Bounds on the magnetization curve of the mixed-spin (1, 1/2) Heisenberg antiferromagnet on the pendant-spin Shastry–Sutherland lattice, J = (3/4, 1, 1/3)

Spins 1 (A sites) and 1/2 (B sites) sit on the infinite Shastry–Sutherland lattice with one extra site hanging from every site. Its 2D cell has eight sites (A1 to A4, B1 to B4), and A2(−1,0) is A2 shifted by (−1,0) cells. Each cell's 14 bonds form three symmetry classes:
class 1, J₁ = 3/4: A1–A2, A1–A2(−1,0), A1–A4, A1–A4(0,1), A2–A3, A2–A3(0,1), A3–A4, A3–A4(1,0) (making a connected net)
class 2, J₂ = 1: A1–A3(−1,1), A2–A4 (making dimers)
class 3, J₃ = 1/3: A1–B4, A2–B3, A3–B1, A4–B2 (to the pendant sites, making dimers)
H = Σ J Sᵢ·Sⱼ − h Σ Sᶻᵢ counts each bond once, with ħ = 1. Bound the ground-state energy per site e at every h ≥ 0, and the field h* at which all spins become polarized.

Decimal bounds and ranges are rounded outwards (lower ends down, upper ends up), the cone's coefficient of sin²θ up and its highest h down. Gaps and the trial energy's size come from the rounded bounds.

Let c₁, c₂, c₃ be the mean of ⟨S·S⟩ over each class, and m that of ⟨Sᶻ⟩, which by site letter is m = (1/2)m(A) + (1/2)m(B). Then e = (3/4)c₁ + (1/4)c₂ + (1/6)c₃ − hm. A piece with total spin T has Tᶻ ≤ T, so any rising line under its levels, plotted against T, is an operator inequality in Tᶻ. Averaged over the piece's symmetry copies, it holds for these means in any state. S₁, S₂, … are a piece's spins as listed, and a sum of spins shares its letter with its quantum number.

The bond A1–A2 has levels −2, −1, 1 at T = 0, 1, 2, so c₁ ≥ max[−2, 2m(A) − 2, 4m(A) − 3].
The bond A1–A3(−1,1) likewise gives c₂ ≥ max[−2, 2m(A) − 2, 4m(A) − 3].
The bond B4–A1 has levels −1, 1/2 at T = 1/2, 3/2, so c₃ ≥ max[−1, (3/2)m(A) + (3/2)m(B) − 7/4].
(a) On the triangle {A1, A2, A4}, T = S₁+S₂+S₃ gives S₁·S₂ + S₁·S₃ + S₂·S₃ = (1/2)T(T+1) − 3. Its lowest level for each T is −3, −2, 0, 3 at T = 0, 1, 2, 3, and Tᶻ averages to 3m(A). So
  2c₁ + c₂ ≥ max[−3, 3m(A) − 3, 6m(A) − 4, 9m(A) − 6].
(b) On the braced square {A1, A3, A2, A4}, K = S₁+S₂, L = S₃+S₄ and T = K+L give 2K·L + 3S₃·S₄ = T(T+1) + (1/2)L(L+1) − K(K+1) − 6. Its lowest level for each T is −9, −9, −6, 1, 11 at T = 0, 1, 2, 3, 4, and Tᶻ averages to 4m(A). So
  8c₁ + 3c₂ ≥ max[−9, 12m(A) − 12, 28m(A) − 20, 40m(A) − 29].
(c) On the tailed triangle {A1, B4, A2(−1,0), A3(−1,1)}, K = S₃+S₄, L = S₂+K and T = S₁+L give 2S₁·L + 3S₃·S₄ = T(T+1) − L(L+1) + (3/2)K(K+1) − 8. Its lowest level for each T is −8, −5, 0, 8 at T = 1/2, 3/2, 5/2, 7/2, and Tᶻ averages to 3m(A) + m(B). So
  5c₁ + 2c₂ + 2c₃ ≥ max[−8, 9m(A) + 3m(B) − 19/2, 15m(A) + 5m(B) − 25/2, 24m(A) + 8m(B) − 20].

Minimizing e under these, with c₁ ≤ 1, c₂ ≤ 1, c₃ ≤ 1/2, |m(A)| ≤ 1 and |m(B)| ≤ 1/2, gives a broken line:
h | optimal c₁, c₂, c₃ | optimal m(A), m(B) | e ≥
0 to 1/2 | −3/2, 1, −1 | 1/12, 5/12 | −25/24 − (1/4)h
1/2 to 3/2 | −3/2, 1, −7/8 | 1/12, 1/2 | −49/48 − (7/24)h
3/2 to 47/18 | −3/2, 1, −1/8 | 1/4, 1/2 | −43/48 − (3/8)h
47/18 to 65/18 | −4/3, 8/9, −1/18 | 1/3, 1/2 | −85/108 − (5/12)h
65/18 to 25/6 | −6/5, 4/5, 1/5 | 2/5, 1/2 | −2/3 − (9/20)h
25/6 to 29/6 | −1, 1, 1/4 | 1/2, 1/2 | −11/24 − (1/2)h
29/6 to 41/6 | −1/3, 2/3, 1/6 | 2/3, 1/2 | −1/18 − (7/12)h
above 41/6 | 1, 1, 1/2 | 1, 1/2 | 13/12 − (3/4)h
As e is concave in h, and its slope is at least −3/4, only the corners need proof, each by a positive combination of the inequalities. For example:
  h = 0: e = (1/32)(−c₂) + (1/6)c₃ + (3/32)(8c₁ + 3c₂) ≥ −1/32 − 1/6 − 27/32 = −25/24
  h = 65/18: e = (25/18)(−m(B)) + (1/9)(c₁ − 2m(A)) + (1/36)(8c₁ + 3c₂ − 12m(A)) + (1/12)(5c₁ + 2c₂ + 2c₃ − 15m(A) − 5m(B)) ≥ −25/36 − 2/9 − 1/3 − 25/24 = −55/24
  h = 41/6: e = (11/4)(−m(B)) + (1/6)(c₁ − 4m(A)) + (1/12)(2c₁ + c₂ − 9m(A)) + (1/12)(5c₁ + 2c₂ + 2c₃ − 24m(A) − 8m(B)) ≥ −11/8 − 1/2 − 1/2 − 5/3 = −97/24

Trial states give upper bounds. In the cone state the spins have azimuth 0° at A1, 135° at A2, 0° at A3, 225° at A4, 180° at B1, 45° at B2, 315° at B3, 180° at B4, advancing by 0° and 270° per cell along the axes, and one polar angle θ. So e ≤ −0.6136 sin²θ + (13/12) cos²θ − (3/4)h cos θ, which is least at cos θ ≈ 0.2210 h, up to 1.
State 1 has A1 and A3 down and the rest up: c₁ = −1, c₂ = 1, c₃ = 0 and m = 1/4, so e ≤ −1/2 − (1/4)h.
State 2 has each class-2 bond at its lowest level with T = Tᶻ = 1, and the other spins up: c₁ = 1/4, c₂ = −1, c₃ = 1/4 and m = 1/2, so e ≤ −1/48 − (1/2)h.
State 3 has all spins up: c₁ = 1, c₂ = 1, c₃ = 1/2 and m = 3/4, so e ≤ 13/12 − (3/4)h.

The pieces are added one at a time below. Gaps are relative to 0.613, the size of the trial energy at h = 0. The last column is what the inequalities allow once e is at most the trial energy, before that is rounded.
h | e ≥ from bonds | with (a) | with (b) | with (c) | e ≤ | gap | m over its saturated value
0 | −2.167 | −1.417 | −1.042 | −1.042 | −0.613 (cone) | 70% | ≤ 0.62
1 | −2.417 | −1.667 | −1.355 | −1.313 | −0.750 (state 1) | 92% | ≤ 0.74
2 | −2.667 | −1.917 | −1.730 | −1.646 | −1.020 (state 2) | 102% | ≤ 0.84
3 | −2.917 | −2.167 | −2.117 | −2.038 | −1.520 (state 2) | 85% | 0.21 to 0.88
4 | −3.167 | −2.584 | −2.567 | −2.467 | −2.020 (state 2) | 73% | 0.32 to 0.96
5 | −3.542 | −3.042 | −3.042 | −2.973 | −2.666 (state 3) | 50% | 0.46 to 1.00
6 | −4.042 | −3.584 | −3.584 | −3.556 | −3.416 (state 3) | 23% | 0.63 to 1.00

Above h = 41/6 the lower bound equals the polarized state's energy, so h* ≤ 41/6. The cone is lower than that state up to h = 4.525. Small tilts εu, with u = 1, −1, 1, −1, 0, 0, 0, 0 on A1, A2, A3, A4, B1, B2, B3, B4, do better. As Σ(uᵢ − uⱼ)² is 32, 0 and 4 by class, they change a cell's energy by ε²/2 times hΣSᵢuᵢ² − ΣJSᵢSⱼ(uᵢ − uⱼ)² = 4h − 74/3, which is negative for h < 37/6. So 6.166 ≤ h* ≤ 6.834.